Ground-state phase diagram of the Ising model on the fcc lattice

The infinite fcc lattice consists of the integer points (x, y, z) with x + y + z even, with metric R² = x² + y² + z². Each site has a spin σ = ±1, and H = Σ J σᵢσⱼ + Σ Y σᵢσⱼσₖσₗ, counting each pair once, with couplings labelled by symmetry class. Y acts on every image of the tetrahedron (0,0,0), (2,0,0), (1,1,0), (1,0,1) (12 per site).

class | R² | example | pairs per site
1 | 2 | (0,0,0) to (1,1,0) | 6

Bound the ground-state energy per site, E₀, for all real J₁ and Y.

With spatial averages C = ⟨σᵢσⱼ⟩ and U = ⟨σᵢσⱼσₖσₗ⟩, the energy per site is E = 6J₁C₁ + 12YU. An inequality that holds in every state of a small cluster can be averaged over all the cluster's symmetry images. That makes it a linear constraint on these moments in any configuration, periodic or not. Below, a, b, c, … are the values on a cluster's sites, in order, and brackets give the classes of their pairs.

On the equilateral triangle a (0,0,0), b (1,1,0), c (1,0,1) [all pairs in class 1], ⟨(a+b+c)²⟩ = 3 + 6C₁ ≥ 1, as the sum is odd, so L₁ = 1 + 3C₁ ≥ 0.
On the tetrahedron a (0,0,0), b (2,0,0), c (1,1,0), d (1,0,1), add these lines, whose means follow the arrows:
  −(ac + ad + bc + bd) → −4C₁
  2abcd → 2U
Over 2⁴ states the least sum is −2, so L₂ = 1 − 2C₁ + U ≥ 0.
On a (1,−1,0), b (0,0,0), c (2,0,0), d (1,1,0), e (1,0,1), add:
  ab + ac + bd + cd → 4C₁
  −2(abce + abde + acde + bcde) → −8U
Over 2⁵ states the least sum is −4, so L₃ = 1 + C₁ − 2U ≥ 0.
On the regular octahedron a (1,0,−1), b (1,−1,0), c (0,0,0), d (2,0,0), e (1,1,0), f (1,0,1), add:
  abcd + abce + abcf + abde + abdf + acde + acef + adef + bcdf + bcef + bdef + cdef → 12U
Over 2⁶ states the least sum is −4, so L₄ = 1 + 3U ≥ 0.

These enclose a polygon with 4 vertices. As E is linear, its least value at a vertex bounds E₀ from below.

vertex | k with Lₖ = 0 | C₁ | U | E
I | 2, 3 | 1 | 1 | 6J₁ + 12Y
II | 1, 4 | −1/3 | −1/3 | −2J₁ − 4Y
III | 2, 4 | 1/3 | −1/3 | 2J₁ − 4Y
IV | 1, 3 | −1/3 | 1/3 | 4Y − 2J₁

Periodic structures realize these:
I: σ = +1 everywhere.
II: σ = −1 only where y ≡ 0 mod 2 (2-site cell, L1₀ order).
III: σ = −1 only where z ≡ 0, 1 mod 4 (4-site cell).
IV: σ = −1 only where 2x + z ≡ 0, 1 mod 4 (4-site cell, chalcopyrite-like order).

As all 4 are realized, the bound is always exact. A realized vertex is a ground state wherever no adjacent vertex (in brackets) is lower:
I: J₁ + 4Y ≤ 0 (III), J₁ + Y ≤ 0 (IV).
II: J₁ ≥ 0 (III), Y ≥ 0 (IV).
III: J₁ + 4Y ≥ 0 (I), J₁ ≤ 0 (II).
IV: J₁ + Y ≥ 0 (I), Y ≤ 0 (II).

The last table starts from the box in which each moment has its own range, and admits the Lₖ by cluster size. It counts the region's vertices and those that a structure realizes. The searches whose results were kept took 2 s.

inequalities | vertices | realized | relative area
none | 4 | 1 | 4.50
up to 3 sites | 4 | 1 | 3.00
up to 4 sites | 4 | 1 | 1.88
up to 5 sites | 4 | 2 | 1.38
up to 6 sites | 4 | 4 | 1.00